Lower bounds from spin-reflection positivity for a 15-site piece of the square lattice in the attractive Hubbard model

The sites, with one orbital each, lie on a square grid:

 1   2   3       4   5
 6   7   8   9  10
    11  12  13
        14  15

The 19 nearest-neighbour bonds are 1–2–3, 4–5, 6–7–8–9–10, 11–12–13, 14–15, 1–6, 2–7, 3–8, 4–10, 7–11, 8–12, 9–13, 12–14 and 13–15. The Hamiltonian is H = −t Σ hᵢⱼ + Σ εᵢnᵢ + U Σ nᵢ↑nᵢ↓, where hᵢⱼ = Σσ (c†ᵢσ cⱼσ + h.c.) hops along a bond. Here t = 1 and U = −8, so energies are in units of t. The site energy εᵢ is −3 on site 2, and 0 elsewhere.

E(N) is the lowest energy of this finite lattice model with N electrons. We certify E(6) and its even neighbours.

Bounds are rounded outwards (lower ones down, upper ones up), unless marked ≈. Differences and percentages come from the printed numbers.

Every multiplet of 6 electrons has a state with three of each spin. Its amplitudes form a 455×455 matrix W, indexed by the up and down occupations a and b. H acts as L(W) = TW + WT + D∘W, where T is the one-body operator for three spinless fermions, ∘ multiplies entries and D(a, b) = −8a·b. So D is minus a Gram matrix.

Replacing a Hermitian W by |W| can't raise that term and changes no other, so some lowest state has W₀ ⪰ 0 (Lieb). If W ≻ 0 and L(W) ⪰ eW, then E(6) tr(W₀W) = tr(W₀L(W)) ≥ e tr(W₀W). This matrix form of Barta's bound needs only 455×455 factorizations for 207,025 amplitudes. The one-electron levels are −3.979, −2.677, −1.640, −1.431, −1.131, −0.869, −0.351, 0 (twice), 0.584, 0.926, 1.142, 1.633, 1.918 and 2.874. W = 1 has L(W) = 2T − 24, so the lowest three give e ≈ 2×(−8.296) − 24 = −40.592. The best determinant found gives −32.29101 and a converged Lanczos vector −33.03018. Errors below are measured from the latter, as shares of the correlation energy between the two, 0.73917.

The matrix exp(−βT) is a number-projected BCS state, and multiplying its entries by exp(−gD), a Gutzwiller factor, keeps it positive. With tr W² = 1 and δ = 10⁻⁷ added to the diagonal, the largest e and the Rayleigh quotient bracket E(6) (a dash is below −100):

β | g = 0 | g = 0.05 | g = 0.1 | g = 0.2 | g = 0.3
0.1 | [−36.8, −27.9] | [−37.8, −27.3] | [−38.7, −26.9] | [−39.7, −26.3] | [−40.2, −26.1]
0.2 | [−34.7, −29.6] | [−35.8, −29.1] | [−37.0, −28.5] | [−38.8, −27.6] | [−39.8, −27.1]
0.3 | [−44, −30.3] | [−34.5, −30.4] | [−35.7, −29.9] | [−38.0, −28.8] | [−39.5, −28.1]
0.5 | [−99, −30.1] | [−39.2, −31.5] | [−33.98, −31.6] | [−36.8, −30.6] | [−38.9, −29.7]
1 | [–, −28.0] | [−56, −30.9] | [−37.8, −32.37] | [−35.7, −32.11] | [−38.2, −31.0]
2 | [–, −26.2] | [−70, −29.5] | [−46, −31.6] | [−38.2, −32.34] | [−38.7, −31.3]

The best lower bound here, at β = 0.5 and g = 0.1, errs by 128%, and the best upper bound, at β = 1 and g = 0.1, by 89%. Lanczos vectors grown from W = 1 needn't be positive, so δ is tuned for their lower bounds.

steps | least eigenvalue of W | δ | E(6) ≥ | error | E(6) ≤ | error
4 | −0.02 | 0.1 | −35.24 | 299% | −32.019 | 137%
8 | −0.007 | 0.1 | −37.34 | 583% | −32.811 | 30%
12 | −0.02 | 0.03 | −36.15 | 422% | −32.978 | 7.1%
16 | −0.004 | 0.03 | −36.51 | 471% | −33.010 | 2.7%
24 | −0.003 | 0.01 | −35.45 | 327% | −33.0273 | 0.39%
32 | −3×10⁻⁴ | 0.003 | −34.91 | 254% | −33.02983 | 0.047%
48 | −5×10⁻⁵ | 0.001 | −34.57 | 208% | −33.03017 | 0.0014%

After 151 Lanczos steps, W's eigenvalues begin 0.478, 0.448, 0.262, 0.254 and 0.241, and 17 of the 455 are below 10⁻⁷. With δ = 10⁻¹⁰ it proves −33.03020 ≤ E(6) ≤ −33.03018, in 4.1 s. Other sectors go the same way.

N | size of W | free electrons | E(N) ≥ | E(N) ≤ | E(N) − E(N − 2)
2 | 15 | −7.958 | −14.5628 | −14.5627 | –
4 | 105 | −13.312 | −24.0810 | −24.0809 | [−9.5183, −9.5181]
6 | 455 | −16.592 | −33.0302 | −33.0301 | [−8.9493, −8.9491]
8 | 1365 | −19.454 | −41.8026 | −41.8025 | [−8.7725, −8.7723]

So at N = 6 the next pair costs 0.1766 to 0.1770 more than the last, against 0.418 for free electrons.